Bounds from closed walks for the Hubbard model on the square lattice of columnar dimers at n = 1

Spin-½ electrons move on an infinite two-dimensional lattice with sites A and B in each cell. Each cell's bonds, with the far end's cell offset in brackets, are of three types:
  α (dimers): A–B, with t = 1
  β (between dimers): B–A(1,0), with t = 0.8
  γ (between dimers): A–A(0,1), B–B(0,1), with t = 0.8
Each site has four bonds.

  H = −Σ_bonds t T_ij + Σ_sites U d_i,

with T_ij = Σ_σ (c†_iσ c_jσ + h.c.), n_i = n_i↑ + n_i↓ and d_i = n_i↑ n_i↓. Here U = 2. There is n = 1 electron per site, and e is the ground-state energy per site. What do closed walks prove about e and ⟨d⟩?

Bounds are rounded outwards (lower ones down, upper ones up). Gaps come from the printed bounds.

The Langer–Mattis bound. The lattice is bipartite, so averaging over particle–hole conjugation makes every ⟨n_iσ⟩ = ½. Then b_iσ = (2n_i,−σ − 1)c_iσ has {b, b†} = 1 and ⟨{c, b†}⟩ = 0, so c and b obey Pauli's principle as two orbitals would. Since d = (c†b + b†c)/4 + n_σ/2, H is quadratic in them apart from U/4 per site, and a level ε of the hopping matrix gives the block [[ε, 0.25], [0.25, 0]] for each spin. Filling the negative levels gives
  e ≥ 0.5 − avg √(ε² + 0.25),
where avg is the mean over that matrix's spectrum. The Fermi sea in a staggered magnetic field ±Δ has ⟨d_i⟩ = ¼ − m_i², m_i being its staggered shift of ⟨n_i↑⟩. With |U|m² ≥ 2Δm − Δ²/|U|,
  e ≤ 0.5 + Δ²/2 − avg √(ε² + Δ²).

At wave vector k the levels solve ε² + (3.2 cos k₂)ε − 0.36 − 1.6 cos k₁ + 1.28 cos 2k₂ = 0. Let w count the walks of j steps to each site, weighted by the product of their t. Then Σw², averaged over the start, is M_2j = avg ε^2j.
  From A (and likewise B), by j:
    1: 1 on B; 0.8 on B(−1,0), A(0,−1), A(0,1). Σw² = 2.92.
    2: 2.92 on A; 1.6 on B(0,−1), B(0,1); 1.28 on B(−1,−1), B(−1,1); 0.8 on A(−1,0), A(1,0); 0.64 on A(0,−2), A(0,2). Σw² = 19.0224.
    3: 6.12 on B; 5.472 on A(0,−1), A(0,1); 5.184 on B(−1,0); 1.92 on A(−1,−1), A(−1,1), B(0,−2), B(0,2), A(1,−1), A(1,1); 1.536 on B(−1,−2), B(−1,2); 0.8 on B(1,0); 0.64 on B(−2,0); 0.512 on A(0,−3), A(0,3). Σw² ≈ 152.62.
    4: 19.0224 on A; 13.44 on B(0,−1), B(0,1); 11.6736 on B(−1,−1), B(−1,1); 8.768 on A(−1,0), A(1,0); 7.936 on A(0,−2), A(0,2); 3.072 on 4 sites; 2.56 on B(1,−1), B(1,1); 2.048 on 4 sites; 1.6384 on B(−1,−3), B(−1,3); 0.64 on A(−2,0), A(2,0); 0.4096 on A(0,−4), A(0,4). Σw² ≈ 1349.5.
Carried on to j = 6, this gives M_2 = 2.92, M_4 = 19.0224, M_6 ≈ 152.62, M_8 ≈ 1349.5, M_10 ≈ 12627 and M_12 ≈ 122600. Numbers marked ≈ are rounded from exact fractions, which the later steps use.

In x = ε², the square root has negative even derivatives and positive odd ones. So Gauss's quadrature overestimates its mean, and Radau's, with an extra node at x = 0, underestimates it.
  One Gauss node, at M_2: e ≥ 0.5 − √(2.92 + 0.25) ≥ −1.2805.
  One Radau node, at M_4/M_2 ≈ 6.5145 with weight M_2²/M_4 ≈ 0.44823, and Δ = 0.7: 0.5 + 0.245 − (0.55177) × 0.7 − (0.44823)√(6.5145 + 0.49) gives e ≤ −0.8275.
More nodes are zeros of the orthogonal polynomials P_(j+1) = εP_j − a_j P_(j−1), with a_j = 2.92, 1312/365, ≈2.7347, ≈3.1280, ≈2.8161, ≈2.9416. An equation with ≈ has rounded coefficients, and the nodes solve the exact one. Each sum is of weight × square root, and its bound is certified from unrounded values.
  Gauss, to M_6: x² − 9.2492x + 7.9852 ≈ 0 at 0.96376 and 8.28541; 0.73281 × 1.10171 + 0.26719 × 2.92154 ≈ 1.58795, so e ≥ −1.0880.
  Radau, to M_8, Δ = 0.56: x² − 12.377x + 28.363 ≈ 0 at 3.03644 and 9.34072; 0.39642 × 0.56000 + 0.43111 × 1.83031 + 0.17247 × 3.10714 ≈ 1.54695, so e ≤ −0.8901.
  Gauss, to M_10: x³ − 15.193x² + 54.409x − 22.487 ≈ 0 at 0.47411, 4.76486 and 9.95433; 0.57706 × 0.85095 + 0.30131 × 2.23939 + 0.12163 × 3.19442 ≈ 1.55434, so e ≥ −1.0544.
  Radau, to M_12, Δ = 0.51: x³ − 18.135x² + 90.818x − 105.92 ≈ 0 at 1.67444, 6.11347 and 10.34697; 0.31226 × 0.51000 + 0.37564 × 1.39088 + 0.22162 × 2.52459 + 0.09048 × 3.25685 ≈ 1.53590, so e ≤ −0.9058.
Walks of 16 steps give −1.0451 ≤ e ≤ −0.9113, and of 24 steps give −1.0406 ≤ e ≤ −0.9145, and of 32 steps give −1.0398 ≤ e ≤ −0.9152, in <0.1 s. By Radau's rule the lower formula is at most −1.0394.

Anderson's bound instead spreads one cell of H − μN over equivalent terms of an operator h on the sites A00 B00 A01 B01 B02 A11, numbered from 1, and takes its lowest level over all particle numbers. Sites are named by position, so B10 is site B of cell (1,0). The best weights, at μ = 1, round to
  h = −0.09 T_12 − 0.91 T_34 − 0.8 T_46 − 0.1 T_13 − 0.8 T_24 − 0.7 T_45 + 0.21 d_1 − 0.02 d_2 + 0.04 d_3 + 3.74 d_4 − 0.02 d_5 + 0.05 d_6 − 0.11 n_1 + 0.01 n_2 − 0.02 n_3 − 1.87 n_4 + 0.01 n_5 − 0.02 n_6.
With 0, 1, 2, … electrons the lowest levels are about 0.00, −2.80, −4.31, −4.46, −4.551, −4.551, −4.551, −4.550, −4.547, −4.46, −4.31, −2.80, 0.00. The proved minimum gives e ≥ [−4.5515 + 1 × 2]/2 ≥ −1.2758. A separate certificate, not shown, has less rounded coefficients, and its own minimum over all particle numbers gives −1.2753.
Below, U varies, and the best bounds' gap is relative to |upper bound|.
U | Langer–Mattis | cluster | upper bound | gap
0.5 | −1.2854 | −1.5830 | −1.2550 | 2.4%
1 | −1.1909 | −1.4717 | −1.1358 | 4.9%
2 | −1.0398 | −1.2753 | −0.9152 | 14%
4 | −0.8238 | −0.9683 | −0.6122 | 35%
8 | −0.5669 | −0.5849 | −0.3463 | 64%
The cluster is better in no row. At large U the two formulas tend to −5.84/|U| and −2.92/|U|.

Thus, at U = 2, −1.0398 ≤ e ≤ −0.9152. The lower bound comes from walks of 32 steps, by a separate certificate that is not shown. Since e is concave in U with slope ⟨d⟩, the chord to U = 8 gives ⟨d⟩ ≥ (−0.5669 + 0.9152)/6 ≥ 0.058, and that to U = 0 gives ⟨d⟩ ≤ (−0.9152 + 1.3992)/2 ≤ 0.242. The bound −1.3992 at U = 0 is from the same Gauss rule. Uncertified, the 32-step lower bound's slope is 0.133, and a mean-field state with about the energy of the upper bound has 0.201.